Bottom of the lowest band, from local energies, in a hexagonal lattice with space group P6/m

A particle in the infinite continuum has H = −∇² + V, where

V = −4 C₁ + C₂
C₁ = [cos x + cos y + cos(x − y)] cos z
C₂ = cos(3x − y) + cos(2x − 3y) + cos(x + 2y)

The coordinates are the phases bᵢ·r of the cell's reciprocal basis, so ∇² = ∂x² + ∂x∂y + ∂y² + 1.5∂z², with energies in units of ħ²b₁²/2m. Reciprocal vectors G = (h, j, l) have integer entries, and |G|² = h² + hj + j² + 1.5l². Bound the least energy E₀, which is measured from V's mean.

Bounds are rounded outwards (lower ones down, upper ones up). Percentages come from the printed numbers.

Term by term V ≥ −(4×3 + 1×3) = −15, and subdividing the cell proves V ≥ v = −9.7. To improve on E₀ ≥ −9.7, write H = (∇ + ∇S)†·(∇ + ∇S) + ε, with S real and periodic. Here ε = V + ∇²S − |∇S|² is the local energy of exp(−S). The first term is nonnegative and annihilates exp(−S), so min ε ≤ E₀ ≤ max ε (Barta).

Build S from C₁ and C₂. Each symmetrized wave C below has −∇²C = tC, so its coefficient in ∇Cᵢ·∇Cⱼ is that in CᵢCⱼ times (tᵢ + tⱼ − t)/2.

wave | t | size at most
C₁ | 2.5 | 3
C₂ | 7 | 3
C₃ = cos x + cos y + cos(x − y) | 1 | 3
C₄ = cos(2x − y) + cos(x − 2y) + cos(x + y) | 3 | 3
C₅ = cos 2x + cos 2y + cos(2x − 2y) | 4 | 3
C₆ = [cos(2x − y) + cos(x − 2y) + cos(x + y)] cos z | 4.5 | 3
C₇ = [cos 2x + cos 2y + cos(2x − 2y)] cos z | 5.5 | 3
C₈ = cos 2z | 6 | 1
C₉ = [cos x + cos y + cos(x − y)] cos 2z | 7 | 3
C₁₀ = [cos(3x − 2y) + cos(2x + y) + cos(x − 3y)] cos z | 8.5 | 3
C₁₁ = [cos(2x − y) + cos(x − 2y) + cos(x + y)] cos 2z | 9 | 3
C₁₂ = [cos 2x + cos 2y + cos(2x − 2y)] cos 2z | 10 | 3
C₁₃ = [cos 3x + cos 3y + cos(3x − 3y)] cos z | 10.5 | 3
C₁₄ = [cos(4x − 2y) + cos(2x − 4y) + cos(2x + 2y)] cos z | 13.5 | 3
C₁₅ = [cos(4x − y) + cos(3x − 4y) + cos(x + 3y)] cos z | 14.5 | 3
C₁₆ = cos(5x − 4y) + cos(4x + y) + cos(x − 5y) | 21 | 3
C₁₇ = cos(6x − 2y) + cos(4x − 6y) + cos(2x + 4y) | 28 | 3

C₁² = 3/4 + (1/2) C₃ + (1/2) C₄ + (1/4) C₅ + (3/4) C₈ + (1/2) C₉ + (1/2) C₁₁ + (1/4) C₁₂, so |∇C₁|² = 15/8 + C₃ + (1/2) C₄ + (1/8) C₅ − (3/8) C₈ − (1/2) C₉ − C₁₁ − (5/8) C₁₂
C₁C₂ = (1/2) C₆ + (1/2) C₇ + (1/2) C₁₀ + (1/2) C₁₃ + (1/2) C₁₄ + (1/2) C₁₅, so ∇C₁·∇C₂ = (5/4) C₆ + C₇ + (1/4) C₁₀ − (1/4) C₁₃ − C₁₄ − (5/4) C₁₅
C₂² = 3/2 + C₂ + C₁₆ + (1/2) C₁₇, so |∇C₂|² = 21/2 + (7/2) C₂ − (7/2) C₁₆ − (7/2) C₁₇

For S = s₁C₁ + s₂C₂, ε has mean −1.875 s₁² − 10.5 s₂², and its terms include C₁ times −4 − 2.5 s₁ and C₂ times 1 − 7 s₂ − 3.5 s₂².

The coefficients −1.6 and 1/7 would make ∇²S cancel V. Tuned for a term-by-term estimate, S = −0.13 C₁ + 0.13 C₂ gives
ε = −0.2091375 − 3.675 C₁ + 0.03085 C₂ − 0.0169 C₃ − 0.00845 C₄ − 0.0021125 C₅ + 0.04225 C₆ + 0.0338 C₇ + 0.0063375 C₈ + 0.00845 C₉ + 0.00845 C₁₀ + 0.0169 C₁₁ + 0.0105625 C₁₂ − 0.00845 C₁₃ − 0.0338 C₁₄ − 0.04225 C₁₅ + 0.05915 C₁₆ + 0.05915 C₁₇.
The waves add up to at most 12.176 in size, so E₀ ≥ −12.39, which is no better than v.

Tuned for the true minimum, S = −0.65 C₁ + 0.054 C₂ gives
ε = −0.8228055 − 2.375 C₁ + 0.611794 C₂ − 0.4225 C₃ − 0.21125 C₄ − 0.0528125 C₅ + 0.08775 C₆ + 0.0702 C₇ + 0.1584375 C₈ + 0.21125 C₉ + 0.01755 C₁₀ + 0.4225 C₁₁ + 0.2640625 C₁₂ − 0.01755 C₁₃ − 0.0702 C₁₄ − 0.08775 C₁₅ + 0.010206 C₁₆ + 0.010206 C₁₇.
Subdivision proves −6.15 ≤ ε ≤ 9.0 everywhere.

Since min ε is concave in S, it can be maximized numerically, and then proved by subdivision. The listed waves join S in order of their terms' sizes in the last ε above. The shortfall is measured from the upper end of −5.3405 ≤ E₀ ≤ −5.3404, which Ritz's method and a Schur complement give in 528 fully symmetric functions (the ground state is positive, so it has that symmetry).

waves in S | rounded coefficients of C₁, C₂ | E₀ ≥ | relative shortfall | time
C₁ and C₂ | −0.65, 0.054 | −6.14 | 15% | 0.7 s
+ C₃, C₁₁ | −0.80, 0.080 | −5.64 | 5.6% | 0.5 s
+ C₄, C₉, C₁₂ | −0.81, 0.060 | −5.58 | 4.5% | 0.5 s
+ C₅, C₆, C₇, C₁₄, C₁₅ | −0.98, 0.082 | −5.49 | 2.8% | 0.7 s
+ C₈, C₁₀, C₁₃, C₁₆, C₁₇ | −0.97, 0.077 | −5.438 | 1.8% | 1.0 s

Second-order perturbation theory gives −4²×(3/4)/2.5 − 1²×(3/2)/7 ≈ −5.014, which is provably too high, by about 6.1% of |E₀|.

Scale V by λ, and compare the first row's bound and relative shortfall with those of the Schur complement on the 12 functions of least t, which lowers λV among the rest to a floor proved afresh for each λ. Barta's bounds use the unrounded coefficients.

λ | E₀ at most | floor of λV | rounded coefficients in S | Barta | Schur
0.25 | −0.3838 | −2.43 | −0.28, 0.017 | −0.896 (133%) | −0.3859 (0.55%)
1 | −5.3404 | −9.7 | −0.65, 0.054 | −6.14 (15%) | −5.69 (6.5%)
4 | −30.2 | −38.8 | −1.4, 0.18 | −31.3 (3.6%) | −37.6 (25%)
16 | −137.7 | −156 | −2.8, 0.49 | −139.8 (1.5%) | −176 (28%)

Barta's bound is the higher only at λ = 4 and 16.